Weighted cluster bounds for the extended Hubbard model on the square lattice with diagonal bonds at n = 5/3

Spin-½ electrons move on an infinite two-dimensional lattice. The bond vectors, in the lattice basis, are of two types:
  α (sides): (1,0), (0,1), with t = 1, V = 2
  β (diagonals): (1,1), (1,−1), with t = −0.5, V = 1
Each site has eight bonds.

  H = Σ_bonds [−t T_ij + V n_i n_j] + Σ_sites U d_i,

with T_ij = Σ_σ (c†_iσ c_jσ + h.c.), n_i = n_i↑ + n_i↓ and d_i = n_i↑ n_i↓. Here U = 2. There are n = 5/3 electrons per site, and e is the ground-state energy per site. How well do clusters of 2 to 8 sites bound e from below?

Bounds are rounded outwards (lower ones down, upper ones up), and levels are rounded down unless marked “about”; a tiny safety margin can shift even round values. Unless stated otherwise, gaps and percentages come from the printed numbers.

Single bonds. Sharing each site's terms equally among its bonds writes H − μ Σ n_i, with μ = 34.5, as a sum of two-site operators h.
  α, 2 per cell: h = −T_12 + 2 n_1 n_2 + 0.25(d_1 + d_2) − 4.3125(n_1 + n_2). Its covalent and even ionic singlets form [[−6.625, −2], [−2, −8.375]]. With N = 0 to 4 electrons the lowest levels are 0, −5.3125, −7.5 − 0.125√305 ≥ −9.6831, −9.6875 and −8.75.
  β, 2 per cell: h = 0.5 T_12 + n_1 n_2 + 0.25(d_1 + d_2) − 4.3125(n_1 + n_2). Its covalent and even ionic singlets form [[−7.625, 1], [1, −8.375]]. The levels are 0, −4.8125, −8 − 0.125√73 ≥ −9.0681, −11.1875 and −12.75.
A cell has ⟨Σ n_i⟩ = 5/3, so e ≥ 2 × (−9.6875) + 2 × (−12.75) + 34.5 × 5/3 = 12.6250.

Upper bounds come from trial states. Uncorrelated sites, filled at random so as to minimize just the on-site terms, have energy 18. A Hartree–Fock state with no appreciable local spins and about equal densities on all sites gives e ≤ 16.5054. Separate strips holding 3/4 of the bonds, in matrix-product states of bond dimension 50, give e ≤ 16.6690. A gap is the distance from a lower bound to 16.5054, relative to the energy 18 − 16.5054 = 1.4946 gained over the uncorrelated sites.

Anderson's clusters. Averaging a ground state over the lattice's symmetries keeps its energy and gives equivalent terms equal means. So if a cluster operator h has the same total coefficient, for each type of term, as one cell of H − μ Σ n_i, then e − (5/3)μ = ⟨h⟩, which is at least the lowest level λ of h over all sectors of particle number and Sᶻ. Each bound has its own best μ, and a cluster's means refer to a mixture of the lowest states of h with the right density. The table gives the lower bound on e when each total is shared equally, and when the shares are optimized. Sites are named by position, so 10 is the site at (1,0).
row | sites | shape | bonds | largest sector | equal weights | optimized | gap | seconds
(a) | 00 01 10 | triangle | 2α 1β | 9 | 15.3333 | 15.3333 | 78% | <0.1
(b) | 00 01 10 11 | complete graph | 4α 2β | 36 | 15.6208 | 15.6208 | 59% | <0.1
(c) | 00 01 02 10 11 | five triangles | 5α 3β | 100 | 14.4419 | 15.7015 | 54% | 0.3
(d) | 00 01 02 10 11 12 | eight triangles | 7α 4β | 400 | 13.8797 | 15.7210 | 52% | 0.5
(e) | 01 02 10 11 12 20 21 | ten triangles | 8α 6β | 1225 | 13.7376 | 15.9337 | 38% | 2
(f) | 00 01 02 10 11 12 21 | ten triangles | 8α 6β | 1225 | 13.4484 | 15.9497 | 37% | 2
(g) | 00 01 02 10 11 12 20 21 | 13 triangles | 10α 7β | 4900 | 13.5359 | 16.0844 | 28% | 13
With equal weights (c), (d), (e), (f) and (g) each lose to some smaller cluster. Optimized, (c) with 5 sites beats every equal-weight row.

Number the sites as listed, from 1. Row (c) has bonds α 12 14 23 25 45, β 15 24 35. Its optimized weights, at μ = 29.18, round to
  h = −2.66 T_23 + 0.66 T_25 + T_35 + 0.57 d_1 + 0.78 d_2 − 0.69 d_3 + 0.57 d_4 + 0.77 d_5 + 0.97 n_1 n_2 + 0.57 n_1 n_4 + 0.85 n_2 n_3 + 0.89 n_2 n_5 + 0.72 n_4 n_5 + 0.72 n_1 n_5 + 0.96 n_2 n_4 + 0.32 n_3 n_5 − 4.51 n_1 − 9.3 n_2 − 5.11 n_3 − 4.51 n_4 − 5.75 n_5.
With 0, 1, 2, … electrons the lowest levels are about 0.00, −10.80, −20.87, −25.06, −28.50, −30.25, −31.57, −32.46, −32.950, −32.940, −32.36. The proved minimum gives e ≥ −32.9501 + 29.18 × 5/3 ≥ 15.6832. A separate certificate, not shown, has less rounded coefficients, and its own minimum over all particle numbers gives 15.7015.

Row (d) has bonds α 12 14 23 25 36 45 56, β 15 24 26 35. Its optimized weights, at μ = 28.84, round to
  h = 0.2(T_12 + T_23 + T_45 + T_56)/4 − 0.12(T_14 + T_36)/2 − 2.08 T_25 + (T_15 + T_24 + T_26 + T_35)/4 + 2(d_2 + d_5)/2 + 2.67(n_1 n_2 + n_2 n_3 + n_4 n_5 + n_5 n_6)/4 + 1.33 n_2 n_5 + 2(n_1 n_5 + n_2 n_4 + n_2 n_6 + n_3 n_5)/4 − 9.05(n_1 + n_3 + n_4 + n_6)/4 − 19.79(n_2 + n_5)/2.
The levels are about 0.00, −11.99, −22.83, −28.17, −32.348, −32.347, −32.350, −32.331, −32.323, −32.26, −32.346, −32.345, −31.68. The proved minimum gives e ≥ −32.3497 + 28.84 × 5/3 ≥ 15.7169. A separate certificate with less rounded coefficients gives 15.7210.

Row (e) has bonds α 12 14 25 34 36 45 47 67, β 13 15 24 37 46 57. In its certificate, at μ = 24.86, h is the sum over rows of the coefficient times the average of the operators.
operators | equal share | mean at equal shares (uncertified) | optimized coefficient, rounded
T_ij on α bonds, total −2:
  T_12, T_25, T_36, T_67 | 1/2 | 0.12 | 0.03
  T_14, T_34, T_45, T_47 | 1/2 | 0.42 | −2.03
T_ij on β bonds, total 1:
  T_13, T_57 | 1/3 | −0.20 | 0.03
  T_15, T_37 | 1/3 | −0.20 | −0.01
  T_24, T_46 | 1/3 | −0.26 | 0.98
d_i, total 2:
  d_1, d_3, d_5, d_7 | 4/7 | 0.90 | 0.63
  d_2, d_6 | 2/7 | 0.96 | 0.26
  d_4 | 1/7 | 0.01 | 1.11
n_i n_j on α bonds, total 4:
  n_1 n_2, n_2 n_5, n_3 n_6, n_6 n_7 | 1/2 | 3.73 | 0.68
  n_1 n_4, n_3 n_4, n_4 n_5, n_4 n_7 | 1/2 | 0.24 | 3.32
n_i n_j on β bonds, total 2:
  n_1 n_3, n_5 n_7 | 1/3 | 3.60 | 0.19
  n_1 n_5, n_3 n_7 | 1/3 | 3.60 | 0.31
  n_2 n_4, n_4 n_6 | 1/3 | 0.26 | 1.5
n_i, total −24.86:
  n_1, n_3, n_5, n_7 | 4/7 | 1.90 | −9.16
  n_2, n_6 | 2/7 | 1.96 | −3.96
  n_4 | 1/7 | 0.14 | −11.74
The levels are about 0.00, −11.90, −22.69, −23.37, −24.00, −24.50, −24.96, −25.19, −25.36, −25.468, −25.498, −25.498, −25.500, −24.80, −23.72. The proved minimum gives e ≥ −25.5005 + 24.86 × 5/3 ≥ 15.9328. A separate certificate with less rounded coefficients gives 15.9337. Equal weights let ⟨n_1 n_2⟩ exceed ⟨n_1 n_4⟩ by 3.49, and the optimum brings both to about 2.72.

Reweighting (e) gains 2.1961, or 79% of its gap at equal weights. By the unrounded bounds of separate runs, reweighting only n_i gives 97% of that gain, only n_i n_j gives 96%, only d_i gives 91% and only T_ij gives 7%. Reweighting all but n_i gives 98%, all but n_i n_j gives 99%, all but d_i gives over 99% and all but T_ij gives 98%.

The gap 0.5717 of (e) splits among the terms of H by the difference of their uncertified means:
term | coefficient per site | mean in the bound | in the best trial state | part of the gap
T_ij on α bonds | −2 | 0.6163 | 0.5065 | 0.2196
T_ij on β bonds | 1 | −0.5735 | −0.3740 | 0.1995
d_i | 2 | 0.6981 | 0.6944 | −0.0074
n_i n_j on α bonds | 4 | 2.7224 | 2.7457 | 0.0932
n_i n_j on β bonds | 2 | 2.7269 | 2.7603 | 0.0668

Result: 16.0844 ≤ e ≤ 16.5054, a gap of 28%. The lower bound comes from row (g), by a separate certificate that is not shown.